The low levels of Li₄H₂¹³⁺ as a piece of the face-centred cubic lattice

Nuclei 1–6, of charges 1, 3, 3, 3, 3, 1, are fixed at (0,0,1), (1,1,1), (1,2,0), (2,1,0), (2,2,1) and (3,3,1), in units of 0.6/√2. An electron in ℝ³, at distances r₁, …, r₆ from them, has H = −½Δ − 1/r₁ − 3/r₂ − 3/r₃ − 3/r₄ − 3/r₅ − 1/r₆ in atomic units. Which levels lie below −11.045, and in what order?

Bounds are rounded outwards (lower ones down, upper ones up). Gaps come from the printed bounds.

The point group C₂v makes the sites within {1,6}, {2,5} and {3,4} equivalent. Its 4 symmetry sectors are named here by a function that belongs to each, about the centroid, (s) being the invariant one. The second level of (s) is called 2(s). One s orbital on each of the 6 sites spans 3×(s), 2×(x+y) and (x−y), and the 18 p orbitals span 6×(s), 5×(x+y), 4×(x−y) and 3×(x²−y²).

The table gives the distances Rᵢⱼ and, from their unrounded values, the potential of the other charges Zⱼ and ⟨H⟩ (rounded up) in each nucleus's own 1s orbital.
site | to 1 | to 2 | to 3 | to 4 | to 5 | to 6 | Σ Zⱼ/Rᵢⱼ | 1s energy
1 | 0 | 0.6 | 1.04 | 1.04 | 1.2 | 1.8 | 13.8 | −9.90
2 | 0.6 | 0 | 0.6 | 0.6 | 0.6 | 1.2 | 17.5 | −20.7
3 | 1.04 | 0.6 | 0 | 0.6 | 0.6 | 1.04 | 16.9 | −20.2

By Birman–Schwinger, the levels below −(4.7)²/2 are as many as the eigenvalues above 4.7 of Σ ZᵢPᵢₙ/n, where Zᵢ is site i's charge and Pᵢₙ projects on its shell n of Sturmians (hydrogen orbitals with exponent 4.7) in the inner product of −½Δ + 11.045. Past shell N, replacing 1/n by 0 can only lower that count, and by 1/(N+1) only raise it. The larger count is finite once 14/(N+1) < 4.7, from N = 2 on. Interval arithmetic gives these numbers of levels in each sector, and of states in all:
N | (s) | (x+y) | (x−y) | others | states | time
2 | 1–11 | 0–8 | 0–6 | 0–3 | 1–28 | 30 ms
3 | 2–4 | 1–2 | 1–2 | 0 | 4–8 | 50 ms
4 | 2–3 | 1 | 1 | 0 | 4–5 | 60 ms
6 | 3 | 1 | 1 | 0 | 5 | 0.1 s
So exactly 5 states, not counting spin, lie below −11.045.

Moving the exponent from 4.7 until a count changes encloses each level E.
level | N=4 (0.2 s) | N=8 (0.7 s) | N=12 (7.3 s) | functions | last gap/(−E)
1(s) | [−25.2, −23.9] | [−24.885, −24.792] | [−24.863, −24.831] | 1092 | 0.1%
2(s) | [−17.4, −15.5] | [−16.89, −16.71] | [−16.844, −16.794] | 1092 | 0.3%
3(s) | [−12.0, −10.7] | [−11.746, −11.689] | [−11.736, −11.724] | 1092 | 0.1%
1(x+y) | [−17.9, −15.9] | [−17.40, −17.24] | [−17.362, −17.316] | 1014 | 0.3%
1(x−y) | [−17.2, −15.3] | [−16.74, −16.57] | [−16.697, −16.647] | 936 | 0.3%
Of 7 pairs of levels in different sectors, these columns order 4, 6 and 7. N = 12 proves 1(s) < 1(x+y) < 2(s) < 1(x−y) < 3(s).

The first excitation, to 1(x+y), costs between 7.46 and 7.55.

With all lengths times 2, N = 12 gives 1(s) in [−14.787, −14.711], 1(x+y) in [−12.63, −12.48], 2(s) in [−12.47, −12.31], 1(x−y) in [−12.37, −12.21] and 3(s) in [−8.428, −8.398]. These enclosures don't show that any pair changes order.